One qubit and two modes with tilted coupling

With Pauli matrices X, Y, Z and untruncated oscillators a and b, in units of a's quantum,
H = 1.5Z + a†a + 0.5b†b + (0.5X + 0.25Z)(a + a†) + (X + 0.5Z)(b + b†).
Bound the ground energy E from below, by sums of squares and by constraints on the ground state's moments.

Bounds are rounded outwards (lower ones down, upper ones up). Gaps and percentages come from the printed numbers.

H is real. A Ritz state with up to 25 quanta gives E ≤ −3.63219879, which is S ≈ 2.13 below the uncoupled level at −1.500. Dropping the squares A†A with A = 0.5X + 0.25Z + a and 0.5A†A with A = 2X + Z + b leaves −2.8125 + 1.5Z, so E ≥ −4.3125, a gap of 0.32 S.

Any other squares A†A may be dropped too, if what remains acts on the qubit alone. Letting A combine a, a†, b, b† and qubit operators of the same symmetry gives −3.6640, closing 95% of that gap. Further terms in A, the best pair first, with the runners-up in brackets:
Xb and Xb†: −3.6414, 99% closed (in their place, the pair with Zb would reach about −3.6516 and that with Za −3.6607).
iYb and iYb†: −3.6336, 99.8% closed (in their place, the pair with Zb would reach about −3.6364 and that with Xa −3.6376).

Pruned and rounded, such a certificate is H = R + Σ Qᵢⱼvᵢ†vⱼ, with Q positive semidefinite and given by its lower triangle:
v = (X, iY, Z, a, b, b†),
Q = [2.413; −0.75, 0.495; 0.959, 0, 0.742; 0.5, 0, 0.25, 1; 0.857, −0.127, 0.541, 0, 0.464; 0.143, −0.127, −0.041, 0, 0, 0.036].
Expanding reproduces H's terms with oscillators, here up to adjoints:
Xa: 0.5
Za: 0.25
Xb: 0.857 + 0.143 = 1
Zb: 0.541 − 0.041 = 0.5
a†a: 1
b†b: 0.464 + 0.036 = 0.5
iYb: 0.127 − 0.127 = 0
What remains is R = −3.686, so E ≥ −3.686. This short version closes 92% of the first gap.

Allowing every A that is linear in the oscillators is the same as minimizing ⟨H⟩ over moments of degree 2 with all ⟨A†A⟩ ≥ 0, and gives −3.63219919. An eigenstate also has ⟨[H, O]⟩ = 0.
A ground state has ⟨O†[H, O]⟩ ≥ 0 as well, since O cannot lower its energy. The cases that limit the fourth moments are
O = a²: ⟨Xa†²a + 0.5Za†²a + 2a†²a²⟩ ≤ 0.
O = ab: ⟨Xa†b†a + 0.5(Za†b†a + Xa†b†b) + 0.25Za†b†b + 1.5a†b†ab⟩ ≤ 0.
O = b²: ⟨2Xb†²b + Zb†²b + b†²b²⟩ ≤ 0.

In the table O runs over the products whose commutator fits the degree, and ⟨Oᵢ†[H, Oⱼ]⟩ is a positive matrix.
constraints | moments | lower bound | gap/S | time
degree 2: squares | 32 | −3.63219919 | 1.9e-7 | 10 ms
and [H, O] | 32 | −3.63219890 | 5.2e-8 | 10 ms
and O†[H, O] | 32 | −3.63219890 | 5.2e-8 | 20 ms
degree 4: squares alone | 145 | −3.63219918 | 1.8e-7 | 40 ms
and O†[H, O] for O = a², ab, b² | 145 | −3.63219886 | 3.3e-8 | 50 ms
and [H, O] | 145 | −3.63219881* | 9.4e-9 | 60 ms
and O†[H, O] | 145 | −3.63219881* | 9.4e-9 | 0.2 s
*Proved, but the solver was too inaccurate to tell whether these constraints give more.
Squares of degree 4 alone gain nothing beyond numerical accuracy, as their quartic terms cannot cancel. The solver's residuals are bounded with the ground state's ‖aᵏψ‖ ≤ 0.75ᵏ and ‖bᵏψ‖ ≤ 3ᵏ, which follow from taking those powers for O.

With ⟨H⟩ held below the Ritz bound, the sixth row encloses these moments of the equal mixture of ground states:
moment | first row's optimum (uncertified) | proved
⟨Z⟩ | −0.634 | [−0.6339, −0.6338]
⟨Xa⟩ | −0.427 | [−0.4269, −0.4268]
⟨Za⟩ | −0.337 | [−0.3375, −0.3374]
⟨Xb⟩ | −1.695 | [−1.6949, −1.6948]
⟨Zb⟩ | −1.364 | [−1.3644, −1.3643]
⟨a²⟩ | 0.298 | [0.2977, 0.2978]
⟨a†a⟩ | 0.297 | [0.2965, 0.2966]
⟨b†b⟩ | 4.743 | [4.7432, 4.7434]